A ring of 24 squares around 1/2 of a flux quantum

· · · A B C
D E F G H I
J ○ ○ K L ·
M N ○ O P Q
R S T U V W
X · · · · ·

A flux f = 1/2 threads the hole ○, and the lettered unit squares are field-free, with Neumann walls. Bound the lowest eigenvalue λ₁ of the continuum magnetic Laplacian.

Bounds, including those on the difference between two levels, are rounded outwards (lower ones down, upper ones up). Gaps and that difference come from the printed bounds.

For an upper bound, let ψ have constant modulus, and let its phase change only across the strips from the hole to the outside: E, F, J and T of length 1; KL, MN and NS of length 2; OPQ of length 3. They cross at right angles in N, and add like resistors, to Σ1/length = 35/6, so λ₁ ≤ π²/(24×35/6) ≤ 0.0705.

From below, split ψ into its means on the squares and a remainder, which costs at least π². That gives 1/λ₁ ≤ 1/a + 1/π², where a is the lowest level of the squares' graph Laplacian, with the phase π on ST. Less 0.0283, that matrix has these Gaussian pivots:

square | neighbours | diagonal | pivot
A | B G | 1.9717 | 1.972
B | A C H | 2.9717 | 2.465
C | B I | 1.9717 | 1.566
D | E J | 1.9717 | 1.972
E | D F | 1.9717 | 1.465
F | E G | 1.9717 | 1.289
G | A F H K | 3.9717 | 2.557
H | B G I L | 3.9717 | 2.841
I | C H | 1.9717 | 0.709
J | D M | 1.9717 | 1.153
K | G L O | 2.9717 | 2.363
L | H K P | 2.9717 | 1.510
M | J N R | 2.9717 | 2.079
N | M S | 1.9717 | 1.491
O | K P U | 2.9717 | 2.316
P | L O Q V | 3.9717 | 2.465
Q | P W | 1.9717 | 1.566
R | M S X | 2.9717 | 2.326
S | N R T | 2.9717 | 1.541
T | S U | 1.9717 | 1.323
U | O T V | 2.9717 | 1.664
V | P U W | 2.9717 | 1.468
W | Q V | 1.9717 | 0.037
X | R | 0.9717 | 0.0063

All 24 are positive, so a > 0.0283 and λ₁ ≥ 0.0282. On Crouzeix–Raviart triangles of diameter h:

h | edges | Liu's bound | linear Ritz | gap/Ritz | time
1 | 161 | 0.0310 | 0.0381 | 19% | 20 ms
1/2 | 610 | 0.0326 | 0.0355 | 8.2% | 30 ms
1/4 | 2372 | 0.0334 | 0.0346 | 3.5% | 80 ms
1/8 | 9352 | 0.03374 | 0.03419 | 1.3% | 0.4 s

Given Liu's bound on a higher level, Lehmann–Goerisch with quartic elements encloses two.

f | graph bound | given | λ₁ | λ₂ | strips' bound
1/12 | 0.00115 | λ₃ ≥ 0.276 | 0.001391 to 0.001392 | 0.1362 to 0.1363 | π²/5040 ≤ 0.00196
1/6 | 0.00458 | λ₃ ≥ 0.286 | 0.005498 to 0.005499 | 0.1249 to 0.1250 | π²/1260 ≤ 0.00784
1/4 | 0.0100 | λ₃ ≥ 0.298 | 0.01208 to 0.01209 | 0.1099 to 0.1100 | π²/560 ≤ 0.0177
1/3 | 0.0171 | λ₃ ≥ 0.309 | 0.02058 to 0.02059 | 0.09410 to 0.09411 | π²/315 ≤ 0.0314
5/12 | 0.0244 | λ₃ ≥ 0.317 | 0.02941 to 0.02942 | 0.08039 to 0.08041 | 5π²/1008 ≤ 0.0490
1/2 | 0.0282 | λ₃ ≥ 0.32 | 0.03395 to 0.03396 | 0.07415 to 0.07417 | π²/140 ≤ 0.0705

At f = 1/2 they avoid crossing by 0.0401 to 0.0403, and the lower quartic state has these probabilities, in percent and uncertified:

  ·   ·   · 5.9 6.5 6.9
0.3 1.2 3.3 5.4 6.4 6.9
0.1   ○   ○ 5.8 6.3   ·
0.6 1.0   ○ 5.6 6.2 6.6
1.1 1.7 3.2 5.0 6.1 6.6
1.3   ·   ·   ·   ·   ·